21 particles with the Coulomb repulsion 1/r in a periodic 2D cell

21 identical classical particles lie in a periodic cell of area 21, which is a rhombus with cos γ = 1/4. They and their images interact by v(r) = 1/r, in a uniform neutralizing background. Enclose e₀, the least value of the energy per particle e.

Bounds, including those on the frustration, are rounded outwards (lower ones down, upper ones up) after allowing for numerical error, which can move even a round value. Gaps come from the printed bounds.

The edges are 4.657, 4.657, and the wave exp(2πik·x) with indices (n₁ n₂) has k² = q/40.666, where q = 2n₁² + 2n₂² − n₁n₂. Take Ewald's split v = s + w with s = erfc(√π r)/r, and let a hat denote the Fourier transform. Then e = b + ½ Σ s(r) + ½ Σ m ŵ(k). The first sum is over a particle's partners and images, averaged over particles, and the second over k ≠ 0, with m = |Σ exp(2πik·x)|²/441. The constant is b = [−ŝ(0) − w(0)]/2 = −2. Both sums are nonnegative, so e₀ ≥ −2.0001.

A Bravais lattice fits if its reciprocal basis has integer indices with determinant ±21. The best found are:
basis | q | first three r (partners) | ½ Σ s | ½ Σ m ŵ | e, at most
(3 −3) (2 5) | 45, 48 | 1.052 (2), 1.086 (4), 1.842 (4) | 0.019859920 | 0.019859920 | −1.960280160
(4 −1) (1 5) | 38, 47 | 0.967 (2), 1.075 (2), 1.235 (2) | 0.02410 | 0.02410 | −1.95180
(4 3) (3 −3) | 38, 45 | 0.967 (2), 1.052 (2), 1.293 (2) | 0.0249 | 0.0249 | −1.9502
(2 −3) (5 3) | 32, 53 | 0.887 (2), 1.142 (2), 1.331 (2) | 0.03391 | 0.03391 | −1.9321
None of 304 numerical descents beats the first.

Following Delsarte and Yudin, move a function g(x) = Σ g_k cos(2πk·x)/21 from the first sum to the second. Both stay nonnegative if g lies below s summed over images and g_k ≥ −ŵ(k), and the bound rises by [g₀ − g(0)]/2. Linear programs find g, and Taylor bounds on boxes prove the inequality. Gaps are relative to the 0.0397 between b and the upper bound. Unused waves have g_k = 0, so their ½ Σ m ŵ is dropped, which is listed for the best trial on the same scale. The relaxed (dual) optimum can give an unused wave an impossible m ≤ −0.002, and the first with k² < 5.5 is named.
q up to | waves | lower bound | gap | dropped | violated | seconds
12 | 22 | −1.9932 | 83% | 50% | m(3 1) = −0.23 | 0.2
27 | 42 | −1.9824 | 56% | 50% | m(4 1) = −0.61 | 0.4
45 | 68 | −1.9805 | 51% | 30% | m(5 −1) = −0.039 | 0.8
83 | 138 | −1.960425 | 0.36% | under 0.1% | m(6 −2) = −0.12 | 0.7 (second of two passes)
128 | 218 | −1.96028556 | 0.014% | under 0.1% | – | 1.0 (second of two passes)
200 | 332 | −1.960280243 | 0.00021% | under 0.1% | – | 0.8 (second of two passes)
So −1.960280243 ≤ e₀ ≤ −1.960280160. The smallest gaps also reflect the solver's tolerance, which tightens from row to row.

Some waves of the best certificate, with m averaged over those related by symmetry (uncertified; 0 means zero within the solvers' tolerance):
indices | number | q | k | ŵ | ŵ + g_k | m, relaxed | m, trial
(1 0) | 4 | 2 | 0.222 | 2.61 | 2.61 | 0 | 0
(1 1) | 2 | 3 | 0.272 | 1.83 | 1.83 | 0 | 0
(1 −1) | 2 | 5 | 0.351 | 1.08 | 1.07 | 0 | 0
(3 3) | 2 | 27 | 0.815 | 0.0504 | 0.0214 | 0 | 0
(4 1) | 4 | 30 | 0.859 | 0.0365 | 0.0121 | 0 | 0
(3 −2) | 4 | 32 | 0.887 | 0.0295 | 0.00825 | 0 | 0
(4 0) | 4 | 32 | 0.887 | 0.0295 | 0.00835 | 0 | 0
(4 2) | 4 | 32 | 0.887 | 0.0295 | 0.00543 | 0 | 0
(4 −1) | 4 | 38 | 0.967 | 0.0159 | 4.0×10⁻⁵ | 0 | 0
(4 3) | 4 | 38 | 0.967 | 0.0159 | 2.2×10⁻⁶ | 0 | 0
(3 −3) | 2 | 45 | 1.052 | 0.00796 | 0 | 1 | 1
(5 1) | 4 | 47 | 1.075 | 0.00655 | 1.0×10⁻⁶ | 0 | 0
(4 −2) | 4 | 48 | 1.086 | 0.00595 | 1.1×10⁻⁶ | 0 | 0
(4 4) | 2 | 48 | 1.086 | 0.00595 | 5.1×10⁻⁶ | 0 | 0
(5 2) | 4 | 48 | 1.086 | 0.00595 | 0 | 1 | 1
(5 0) | 4 | 50 | 1.109 | 0.00491 | 1.7×10⁻⁶ | 0 | 0
(5 3) | 4 | 53 | 1.142 | 0.00369 | 3.2×10⁻⁶ | 0 | 0
(5 −1) | 4 | 57 | 1.184 | 0.00253 | 0.00049 | 0 | 0
(4 −3) | 4 | 62 | 1.235 | 0.00159 | 8.4×10⁻⁶ | 0 | 0
(5 4) | 4 | 62 | 1.235 | 0.00159 | 0.0019 | 0 | 0

The infinite triangular crystal has e = −1.960515789. This cell provably frustrates it, by between 0.000235 and 0.000236 per particle.